Bose–Hubbard model on the triangular bilayer at filling 1

Each site of the infinite triangular bilayer (one layer directly above the other) holds any number of bosons, n = b†b. A site has 6 in-plane bonds and 1 interlayer bond.
H = −Σ_in-plane K_ij − Σ_interlayer K_ij + Σ u_i, with K_ij = b_i†b_j + h.c. and u = 15n(n − 1).
Bound e, the lowest energy per site at mean density ⟨n⟩ = 1.

Bounds and percentage ranges are rounded outwards (lower ends down, upper ends up). Gaps and other percentages come from the printed numbers.

Anderson's bound writes H as a sum of overlapping cluster Hamiltonians h, each at least its lowest level. A chemical potential handles the density: replacing u by v = u − 1.5n shifts e by −1.5. Each h conserves N = Σ n, so small N can be diagonalized (levels at or near the minimum are rounded down, to certified floors). For the tail of large N, h is bounded by a sum of one-site floors, since ±K_ij ≤ n_i + n_j.
An in-plane bond has h = −K₁₂ + (1/7)(v₁ + v₂). On |1, 1⟩, |2, 0⟩ (symmetrized) it is [−3/7, −2; −2, 27/7]. For N = 0…2 the lowest levels are 0, −1.214, −1.2169. For whole n the floor is (15/7)n² − (47/14)n ≥ 3n − 59/14 on each end, so h ≥ 3N − 59/7, which is at least 0.5714 from N = 3 on.
An interlayer bond has the same h as an in-plane bond.
So e ≥ 1.5 + 3 × (−1.2169) + 1/2 × (−1.2169) ≥ −2.760.

For the star of bonds around a site, let h be 0.64u − 7.54n at the centre, plus the mean of 0.31u − 1.9n − 3K over its 6 in-plane neighbours, plus 0.05u − 0.32n − 0.5K for its interlayer neighbour. For N = 0…11 the lowest levels are 0, −7.775, −8.564, −9.236, −9.798, −10.251, −10.588, −10.789, −10.8065, −10.353, −9.661, −8.782, and none is below −7.733 from there to N = 15. For whole n the floor is 9.6n² − 20.64n ≥ 2n − 13.04 on the centre, 0.775n² − (191/120)n ≥ 2n − 49/12 on each of 6 tips and 0.75n² − 1.57n ≥ 2n − 4.14 on one tip, so h ≥ 2N − 41.68, which is at least −9.68 from N = 16 on. The stars add up to H with u replaced by u − 9.76n, so e ≥ 9.76 − 10.8065 ≥ −1.047.

Trial states bound e from above. The best Gutzwiller product of one-site states that was found has probabilities P(0), P(1), … ≈ 0.076, 0.849, 0.074, 0.001, <0.001, … with |⟨b⟩| = 0.62. From its unrounded amplitudes, on-site energy 2.305 and hopping −2.716 give e ≤ −0.411. Products of clusters of 2 sites, holding all the interlayer bonds, give −0.439. Those of 3 sites, holding 1/3 of the in-plane bonds, give −0.473. Those of 4 sites, holding 5/12 of the in-plane bonds, give −0.490.

In the table, a cluster's bonds first have equal weights within a class, each with its share of its ends. Then each u, n and bond gets its own weight. The chemical potential is optimized for every entry. Sectors up to the listed N (lower for a row's smaller clusters) are certified one by one, on symmetric states, which hold the lowest level by Perron–Frobenius. A star's rim is the bonds among its tips. Gaps from the reweighted bounds to −0.490 are relative to T = 2.68, the size of the hopping energy in the cluster product.
clusters | sites | N ≤ | states in the largest sector | e ≥ (equal) | e ≥ (reweighted) | gap | seconds
bonds | 2, 2 | 24 | 13 | −2.760 | −2.760 | 85% | 0.2
triangles + interlayer bonds | 3, 2 | 6 | 7 | −2.096 | −2.096 | 60% | 0.08
two triangles on one bond + interlayer bonds | 4, 2 | 8 | 55 | −1.821 | −1.780 | 48% | 0.2
stars | 8 | 17 | 3409 | −1.114 | −1.047 | 21% | 2
stars with their rims | 8 | 17 | 31285 | −1.219 | −1.047 | 21% | 16

Once averaged over the lattice's symmetries, a state has the same ⟨n⟩, ⟨u⟩ and ⟨K⟩ throughout each class, and reweighting exploits that. The optimum of the equally weighted stars with their rims has these uncertified averages:
part | averages | its best share of the class's u or K
α: 1 site of degree 7 | ⟨n⟩ = 1.00, ⟨u⟩ = 2.04 | 0.64
β: 6 sites of degree 3 | ⟨n⟩ = 1.00, ⟨u⟩ = 1.62 | 0.31
γ: 1 site of degree 1 | ⟨n⟩ = 1.00, ⟨u⟩ = 1.21 | 0.05
6 in-plane bonds α–β | ⟨K⟩ = 0.77 | 1.00
1 interlayer bond α–γ | ⟨K⟩ = 0.91 | 1.00
6 in-plane bonds β–β | ⟨K⟩ = 0.88 | <0.01
After reweighting, ⟨u⟩ = 1.88 on sites, ⟨K⟩ = 0.84 on in-plane bonds and ⟨K⟩ = 0.84 on interlayer bonds. Leaving the weights of n, of u or of the bonds unoptimized gives −1.147, −1.204 or −1.195. With all weights free, also making equivalent sites agree on every P(n) up to n = 4 adds nothing visible. At the reweighted optimum (−1.047) the 8-site cluster has N = 8, and P(n) ≈ 0.062, 0.876, 0.061, 0.001, <0.001, … on a site of degree 7, against 0.072, 0.857, 0.070, 0.001, <0.001, … in the cluster product. Thus −1.047 ≤ e ≤ −0.490, and the Gutzwiller bound is too high by 2.9% to 24% of T.

With the hopping scaled by s, using reweighted stars:
s | e ≥ | Gutzwiller e ≤ | its largest |⟨b⟩|
1/4 | −0.035 | 0.000 | 0
1/2 | −0.168 | 0.000 | 0
3/4 | −0.472 | −0.001 | 0.18
5/4 | −1.926 | −1.258 | 0.75
3/2 | −3.036 | −2.338 | 0.81
2 | −5.651 | −4.882 | 0.88
As e is concave in s, the true hopping energy at s = 1 is at least (−3.036 + 0.49)/0.5 = −5.092 and at most (−0.49 + 0.168)/0.5 = −0.644.